Heat-bath dynamics of sequences of 5 letters with forbidden neighbours

Each site of an infinite chain holds one of a, b, c, d, e. There may be no string be, cd, ce, dc, dd, eb or ec. All allowed configurations have equal weight. At rate 1 each site is redrawn given all the others. Bound the generator's gap Δ in equilibrium.

All bounds are rounded outwards (lower ones down, upper ones up). The percentage width comes from the printed bounds, as does the percentage after “at least”, which is rounded down.

Minus the generator is H = Σhᵢ, with projectors hᵢ = 1 − (conditional average over site i). In each context, with a dot for that site, the odds of a:b:c:d:e are
1:1:1:1:1 in a·a
1:1:1:1:0 in a·b b·a b·b
1:1:1:0:0 in a·c b·c c·a c·b c·c
1:1:0:0:1 in a·d d·a d·d
1:0:0:1:1 in a·e e·a e·e
1:1:0:0:0 in b·d c·d d·b d·c
1:0:0:1:0 in b·e e·b
1:0:0:0:1 in d·e e·d
Elsewhere its value is forced.
The moves connect all fillings of 2 or more sites, so only constants are invariant.

Path coupling gives Δ ≥ κ if a one-site difference between two copies always heals faster, by κ, than it spreads. The same update rule extends to forbidden configurations, so the copies may pass through those. The difference heals at rate 1, and spreads at the total variation by which it shifts a neighbour's law. When the site beyond is a, b, c, d, e, that is:
difference | either side | worst total
a/b | 1/5, 0, 0, 1/3, 1/3 | 2/3
a/c | 2/5, 1/4, 0, 1/3, 2/3 | 4/3
a/d | 2/5, 1/2, 1/3, 0, 1/3 | 1
a/e | 2/5, 1/2, 2/3, 1/3, 0 | 4/3
b/c | 1/4, 1/4, 0, 0, 1/2 | 1
b/d | 1/2, 1/2, 1/3, 1/3, 1/2 | 1
b/e | 1/2, 1/2, 2/3, 1/2, 1/3 | 4/3
c/d | 1/3, 1/3, 1/3, 1/3, 1/2 | 1
c/e | 2/3, 2/3, 2/3, 1/2, 2/3 | 4/3
d/e | 1/3, 1/2, 1/2, 1/3, 1/3 | 1
So κ = 1 − 4/3 = −1/3, which fails.

H² is H plus anticommutators, and only nearby ones can be negative. They obey {hᵢ,hⱼ} ≥ −c(hᵢ + hⱼ), with c the largest canonical correlation below 1 between the two sites, given the rest. The leading cases, one for each nonzero value:
context | joint weights | c²
a··a | [[1,1,1,1,1], [1,1,1,1,0], [1,1,1,0,0], [1,1,0,0,1], [1,0,0,1,1]] | 291600x⁴ − 110889x³ + 10755x² − 199x + 1 = 0, x = 0.236
a··b | [[1,1,1,1,0], [1,1,1,1,0], [1,1,1,0,0], [1,1,0,0,0], [1,0,0,1,0]] | 4320x³ − 1344x² + 100x − 1 = 0, x = 0.202
a··c | [[1,1,1,0,0], [1,1,1,0,0], [1,1,1,0,0], [1,1,0,0,0], [1,0,0,0,0]] | 120x² − 25x + 1 = 0, x = (25 + √145)/240
a··d | [[1,1,0,0,1], [1,1,0,0,0], [1,1,0,0,0], [1,1,0,0,1], [1,0,0,0,1]] | 180x² − 43x + 1 = 0, x = 0.213
a··e | [[1,0,0,1,1], [1,0,0,1,0], [1,0,0,0,0], [1,0,0,0,1], [1,0,0,1,1]] | (90x − 13)(6x − 1) = 0, x = 1/6
b··b | [[1,1,1,1,0], [1,1,1,1,0], [1,1,1,0,0], [1,1,0,0,0], [0,0,0,0,0]] | 144x² − 28x + 1 = 0, x = (7 + √13)/72
b··c | [[1,1,1,0,0], [1,1,1,0,0], [1,1,1,0,0], [1,1,0,0,0], [0,0,0,0,0]] | 1/12
b··e | [[1,0,0,1,1], [1,0,0,1,0], [1,0,0,0,0], [1,0,0,0,1], [0,0,0,0,0]] | (6x − 1)(4x − 1) = 0, x = 1/4
c··d | [[1,1,0,0,1], [1,1,0,0,0], [1,1,0,0,0], [0,0,0,0,0], [0,0,0,0,0]] | 2/9
d··e | [[1,0,0,1,1], [1,0,0,1,0], [0,0,0,0,0], [0,0,0,0,0], [1,0,0,1,1]] | 1/9
So c ≤ 1/2: H² ≥ (1 − 2c)H just fails.

The transfer matrix on a, b, c, d, e is [[1,1,1,1,1], [1,1,1,1,0], [1,1,1,0,0], [1,1,0,0,1], [1,0,0,1,1]]. From x⁵ − 4x⁴ − x³ + 7x² + x − 1 = 0 its top eigenvalue is 3.756, with eigenvector (1, 0.8407, 0.6678, 0.6493, 0.5984). Unrounded, these give P(a) = 0.341, P(b) = 0.241, P(c) = 0.152, P(d) = 0.144, P(e) = 0.122.

Upper bounds. A test function Σₓe^(ikx)uₓ gives Δ ≤ f/S, its Dirichlet form over its variance, per site. Below, [w] is 1 where the string w occurs and 0 elsewhere. For u = [e] at k = 0, f sums probability × rate × |change|² over one direction of each move that contributes: a(e→a)a 0.02417 × 1/5 × 1; a(e→a)d 0.01569 × 1/3 × 1; a(e→a)e 0.01446 × 1/3 × 1; a(e→b)a 0.02417 × 1/5 × 1; a(e→b)d 0.01569 × 1/3 × 1; a(e→c)a 0.02417 × 1/5 × 1; a(e→d)a 0.02417 × 1/5 × 1; a(e→d)e 0.01446 × 1/3 × 1; d(e→a)a 0.01569 × 1/3 × 1; d(e→a)d 0.01019 × 1/3 × 1; d(e→a)e 0.009391 × 1/2 × 1; d(e→b)a 0.01569 × 1/3 × 1; d(e→b)d 0.01019 × 1/3 × 1; e(e→a)a 0.01446 × 1/3 × 1; e(e→a)d 0.009391 × 1/2 × 1; e(e→a)e 0.008654 × 1/3 × 1; e(e→d)a 0.01446 × 1/3 × 1; e(e→d)e 0.008654 × 1/3 × 1. S is the Fourier sum of the covariances at all distances, and both come from unrounded values. The best few distinct bounds from each length of string, with k the best multiple of π/2 or π/3 for each u:
u | mean | covariance at distance 0, 1, … | k | S | f | Δ ≤
[d] | 0.144 | 0.123, −0.0207, 0.00990 | π | 0.190 | 0.0998 | 0.526
[e] | 0.122 | 0.107, 0.0176, 0.0111 | 0 | 0.177 | 0.0815 | 0.461
[b] − [e] | 0.119 | 0.349, 0.0825, 0.0315 | 0 | 0.6165 | 0.2797 | 0.454
[c] − [e] | 0.0300 | 0.273, 0.0721, 0.0381 | 0 | 0.538 | 0.201 | 0.374
[de] | 0.0353 | 0.0340, −0.00124, 0.00126 | π | 0.0392 | 0.0434 | 1.11
[ee] | 0.0325 | 0.0315, 0.00760, 0.00125 | 0 | 0.0516 | 0.0518 | 1.01
Optimizing u on 2, 3, 4 sites (13, 50, 187 parameters, 0.2 s) gives Δ ≤ 0.293, 0.284, 0.284 at k = 0.

Lower bounds. Let εₘ be the least nonzero level of m consecutive terms with the worst fixed boundary. Terms more than 1 apart commute, so their products are ≥ 0, and ‖h‖ ≤ 1. Squaring the block and adding its translates, as Knabe did, then gives Δ ≥ (mεₘ − 1)/(m − 1). Gosset and Mozgunov's weights j(m + 1 − j) on the terms give (25/21)(ε₄ − 1/5) at m = 4. A semidefinite program also finds a γ for which H² − γH splits into positive m-term pieces and positive distant products, so Δ ≥ γ.
m | largest matrix | εₘ ≥ | that boundary | Knabe | Gosset–Mozgunov | unknowns in the program | γ | seconds
2 | 18 | 1/2 | b…e | none | none | 69 | 0.0583 | 0.2
3 | 68 | 0.4115 | a…a | 0.117 | 0.154 | 1284 | 0.263 | 2
4 | 255 | 0.3676 | a…a | 0.1568 | 0.199 | – | not run | 0.3

So 0.263 ≤ Δ ≤ 0.284, a width of 7.4% of the upper bound. The level ε₄ exceeds Δ by at least 29%.